Onsager's lower bound for Fr²³⁺

The francium ion Fr²³⁺ has 64 electrons and a fixed nucleus, with H = Σᵢ(−½∇ᵢ² − 87/rᵢ) + W (continuum, nonrelativistic, atomic units), where W sums 1/rᵢⱼ over 2016 pairs. Bound its lowest energy E by replacing W with a one-electron potential.

Bounds are rounded outwards (lower ones down, upper ones up). Gaps and percentages come from the printed numbers.

The Hartree–Fock determinant [Kr] 4d¹⁰ 4f¹⁴ 5s² 5p² ³P gives E ≤ −22271. Its repulsion, 7032, is a spherical Hartree energy of 7406 less X = 374 for exchange and self-interaction. Dropping W leaves hydrogenic shells with 2, 8, 18, 32 and 4 electrons, so E ≥ −87²(2/2 + 8/8 + 18/18 + 32/32 + 4/50) ≥ −30882.

Smear each electron into a unit cloud ∝ exp(−|x − xᵢ|²/s²). By Newton's theorem two clouds repel by at most 1/rᵢⱼ, and the 64 clouds minus any screening charge σ have positive Coulomb energy, a square that we drop. If σ is a sum of Gaussians with charges q and radii a,

W ≥ Σᵢu(rᵢ) − D,  u(r) = Σq erf(r/√(a² + s²))/r − 1/(√(2π)s),  D = ΣΣqq′/√(π(a² + a′²)).

The electrons are now independent, so E is at least the sum of the 64 lowest levels of −½∇² − 87/r + u, less D. One Gaussian, with q = 53.4, a = 0.18 and s = 0.051, makes u = 53.4 erf(r/√0.035001)/r − 1/(0.051√(2π)) and D = 53.4²/(0.18√(2π)) ≤ 6320.05. Sturm counts bound the levels from below, per electron: 1s² −3471.46, 2s² −647.93, 2p⁶ −643.50, 3s² −174.65, 3p⁶ −167.75, 3d¹⁰ −152.52, 4s² −72.13, 4p⁶ −68.18, 4d¹⁰ −59.80, 4f¹⁴ −46.11, 5s² −43.39, 5p² −41.62, so E ≥ −16947.68 − 6320.05 ≥ −23268.

Mean radii run from 0.017 to 0.79, so let each electron take, at each r, the allowed s that makes u largest. Each row refits the parameters (the first four rows start from the later ones), and its gap is measured from −22271.

Gaussians in σ | total charge | allowed widths | E ≥ | gap | gap/X | seconds
1 | 53.4 | 0.051 | −23268 | 997 | 2.67 | 1
4 | 63.9 | 0.042 | −22950 | 679 | 1.82 | 1
5 | 64.1 | 0.025, 0.077 | −22737 | 466 | 1.25 | 1
5 | 64.06 | 0.02, 0.044, 0.1 | −22684 | 413 | 1.10 | 2
1 | 52.7 | all | −23087 | 816 | 2.18 | 0.7
2 | 61.2 | all | −22669 | 398 | 1.06 | 0.9
3 | 62.9 | all | −22635 | 364 | 0.973 | 3
4 | 63.3 | all | −22632 | 361 | 0.965 | 4
5 | 64 | all | −22631 | 360 | 0.963 | 5

Of the first row's gap, more Gaussians alone remove 32%, free widths alone 18%, and both 64%.

With the single width 0.042, (q, a) = (5.6, 0.052), (15.6, 0.11), (33.3, 0.3), (9.4, 0.54) gives D ≤ 6980.35 and, per electron, the lower bounds 1s² −3410.57, 2s² −613.29, 2p⁶ −602.34, 3s² −169.03, 3p⁶ −160.76, 3d¹⁰ −142.11, 4s² −60.53, 4p⁶ −56.51, 4d¹⁰ −48.27, 4f¹⁴ −36.65, 5s² −32.67, 5p² −31.02, so E ≥ −15968.78 − 6980.35 ≥ −22950.

The last row's (q, a) = (1.6, 0.016), (5.2, 0.045), (14.2, 0.11), (33.3, 0.29), (9.7, 0.58) gives D ≤ 7299.72 (the unrounded sum of self-energies near 63.8, 240, 731, 1525, 64.7 and cross terms near 197, 231, 207, 30.2, 701, 666, 97.8, 1720, 263, 562). At a few radii, with one term for each Gaussian and the smeared electron's self-energy last, adding the terms as rounded:

r | best s | u(r) | screened charge 87 − ru
0.01 | 0.012 | 83 + 124 + 144 + 129 + 19 − 33 = 466 | 82.3
0.03 | 0.017 | 50 + 108 + 141 + 129 + 19 − 23 = 424 | 74.3
0.1 | 0.037 | 16.0 + 51.2 + 110.3 + 123.7 + 18.6 − 10.8 = 309.0 | 56.1
0.3 | 0.087 | 5.3 + 17.3 + 47.2 + 93.1 + 17.2 − 4.6 = 175.5 | 34.4
1 | 0.37 | 1.60 + 5.20 + 14.20 + 33.21 + 9.31 − 1.08 = 62.44 | 24.6

Its lowest levels, beside those of the bare nucleus:

subshell | electrons | −87²/2n² | level ≥ | running sum
1s | 2 | −3785 | −3334.03 | −6668.06
2s | 2 | −946 | −593.07 | −7854.20
2p | 6 | −946 | −575.05 | −11304.50
3s | 2 | −421 | −163.30 | −11631.10
3p | 6 | −421 | −154.27 | −12556.72
3d | 10 | −421 | −136.98 | −13926.52
4s | 2 | −237 | −55.41 | −14037.34
4p | 6 | −237 | −51.23 | −14344.72
4d | 10 | −237 | −43.34 | −14778.12
4f | 14 | −237 | −32.43 | −15232.14
5s | 2 | −151 | −25.55 | −15283.24
5p | 2 | −151 | −23.79 | −15330.82

So E ≥ −15330.82 − 7299.72 ≥ −22631, and the gap of 360 is 1.6% of the upper bound's size and 5.1% of the repulsion. Deleting each Gaussian in turn, without refitting, costs 60, 298, 989, 1783 and 69.

Evaluating each step in the determinant splits the gap (uncertified):

source | first row | last row
smearing | 427 | 156
square: clouds about their spherical mean | 262 | 200
square: that mean minus σ | 256 | 1
the rest: orbital relaxation, mesh and rounding | 52 | 3

The hole energy, u minus the potential of σ, stands in for exchange. Per electron:

orbital | ⟨r⟩ | s there | exchange | hole energy | ratio
1s | 0.017 | 0.013 | −30.6 | −47.0 | 1.5
2s | 0.073 | 0.030 | −12.7 | −22.1 | 1.7
2p | 0.061 | 0.026 | −12.6 | −24.5 | 1.9
3s | 0.18 | 0.057 | −6.51 | −11.8 | 1.8
3p | 0.17 | 0.055 | −6.37 | −12.4 | 1.9
3d | 0.15 | 0.050 | −6.21 | −13.1 | 2.1
4s | 0.39 | 0.11 | −3.48 | −6.28 | 1.8
4p | 0.39 | 0.11 | −3.31 | −6.34 | 1.9
4d | 0.39 | 0.11 | −3.04 | −6.31 | 2.1
4f | 0.38 | 0.11 | −2.64 | −6.15 | 2.3
5s | 0.76 | 0.25 | −1.10 | −2.84 | 2.6
5p | 0.79 | 0.27 | −1.11 | −2.77 | 2.5

Summed over the determinant's electrons, hole energies overshoot exchange by 33, 90, 116, 106 and 6.8 in shells n = 1, 2, 3, 4 and 5. The gap is 16 times the 5p orbital's binding energy, 22.9, far too coarse for ionization energies.